Flux 0 or π in the extended Hubbard model on a chain with triangles and five sites per cell

Spin-½ electrons move on an infinite one-dimensional lattice with sites A, B, C, D and E in each cell. Each cell's bonds, with the far end's cell offset in brackets, are of four types:
  α: A–B, A–C
  β: A–D, D–A(1)
  γ: A–E
  δ: B–D, D–C(1)
Coordination numbers are 5 for A, 2 for B and C, 4 for D, and 1 for E.

  H = Σ_bonds [−t T_ij + V n_i n_j] + Σ_sites U d_i,

with T_ij = Σ_σ (c†_iσ c_jσ + h.c.), n_i = n_i↑ + n_i↓ and d_i = n_i↑ n_i↓. Here t = 1, V = 3 and U = 1. In a second model t has the opposite sign on A–B and A–C, in every cell. Which has the lower ground-state energy per site e, at n = 4/5, 1, 6/5, 8/5 and 9/5 electrons per site?

Bounds are rounded outwards (lower ones down, upper ones up), and a tiny safety margin can shift even round values. Gaps come from the printed numbers.

Only the product of signs around a ring matters. The mean diagonal element of the k-th power of the matrix −t_ij sums closed walks of k steps. For k = 2 to 5 it is 2.8, −2.4, 17.2 and −32 in the first model, and 2.8, 2.4, 17.2 and 32 in the second, so rings of three sites tell them apart.

Lower bounds come from Anderson's argument. In a symmetry-averaged state equivalent terms have equal means, so one cell of H − μ Σ n_i has the same mean as any cluster operator h with the same total coefficient for each type of term. That mean is at least the lowest level of h over all particle numbers. The equivalent sites are B ~ C. In the second model the symmetries may change signs of c, so within a type a hopping on a reversed bond counts with a minus sign. The coefficients are optimized on the sites A0 B0 D0 E0, and then on B0 D0 A1 B1 C1 D1 E1, there with T_ij and S_i·S_j allowed on further pairs (S_i the spin at i), in 2 s a point. Sites are named by position, so B1 is site B of cell 1. Upper bounds are from matrix-product states of bond dimension up to 56. The gap between the two is given relative to the energy that the upper bound gains over uncorrelated sites, filled at random so as to minimize just the on-site terms.

For the first model at n = 6/5, with sites numbered from 1 as listed, the coefficients on four sites, at μ = 11.72, round to
  h = −2 T_12 − 2 T_13 − T_14 − 2 T_23 + d_1 + 2 d_2 + d_3 + d_4 + 6 n_1 n_2 + 6 n_1 n_3 + 3 n_1 n_4 + 6 n_2 n_3 − 11.72 n_1 − 23.44 n_2 − 11.72 n_3 − 11.72 n_4.
With 0, 1, 2, … electrons the lowest levels are about 0.00, −24.21, −46.02, −57.72, −68.423, −68.425, −66.79, −48.23, −28.20. The proved minimum gives e ≥ [−68.4250 + 11.72 × 6]/5 = 0.3790. A separate certificate, not shown, has less rounded coefficients, and its own minimum over all particle numbers gives 0.3793.

For the second, the coefficients on four sites, at μ = 11.47, round to
  h = 2 T_12 − 2 T_13 − T_14 − 2 T_23 + d_1 + 2 d_2 + d_3 + d_4 + 6 n_1 n_2 + 6 n_1 n_3 + 3 n_1 n_4 + 6 n_2 n_3 − 11.47 n_1 − 22.94 n_2 − 11.47 n_3 − 11.47 n_4.
The levels are about 0.00, −23.51, −44.78, −56.27, −66.755, −66.757, −65.06, −46.23, −25.70. The proved minimum gives e ≥ [−66.7574 + 11.47 × 6]/5 ≥ 0.4125. A separate certificate with less rounded coefficients gives 0.4128.

The table's other lower bounds, including all those on 7 sites, come from separate certificates that are not shown. Unless stated otherwise, what follows uses the better lower bound in each row.
n | model | lower bound, 4 sites | lower bound, 7 sites | upper bound | uncorrelated sites | gap
4/5 | first | −0.5666 | −0.2028 | −0.1926 | 2.6880 | 0.35%
4/5 | second | −0.2268 | −0.1204 | −0.1101 | 2.6880 | 0.37%
1 | first | −0.2870 | 0.0962 | 0.1062 | 4.2000 | 0.24%
1 | second | −0.0367 | 0.1492 | 0.1576 | 4.2000 | 0.21%
6/5 | first | 0.3793 | 0.4025 | 0.4035 | 6.2480 | 0.017%
6/5 | second | 0.4128 | 0.4284 | 0.4296 | 6.2480 | 0.021%
8/5 | first | 5.4152 | 5.4932 | 5.4941 | 11.3520 | 0.015%
8/5 | second | 5.3871 | 5.4824 | 5.4831 | 11.3520 | 0.012%
9/5 | first | 11.4615 | 11.4787 | 11.5259 | 14.4080 | 1.6%
9/5 | second | 11.4381 | 11.4597 | 11.5143 | 14.4080 | 1.9%

The second energy minus the first lies, at
  n = 4/5: between −0.1204 + 0.1926 = 0.0722 and −0.1101 + 0.2028 = 0.0927, so the first model is lower.
  n = 1: between 0.1492 − 0.1062 = 0.043 and 0.1576 − 0.0962 = 0.0614, so the first model is lower.
  n = 6/5: between 0.4284 − 0.4035 = 0.0249 and 0.4296 − 0.4025 = 0.0271, so the first model is lower.
  n = 8/5: between 5.4824 − 5.4941 = −0.0117 and 5.4831 − 5.4932 = −0.0101, so the second model is lower.
  n = 9/5: between 11.4597 − 11.5259 = −0.0662 and 11.5143 − 11.4787 = 0.0356, so these bounds do not decide. The trial energies differ by −0.0116.
The 4-site bounds already decide n = 6/5. By continuity the two energies cross between n = 6/5 and 8/5.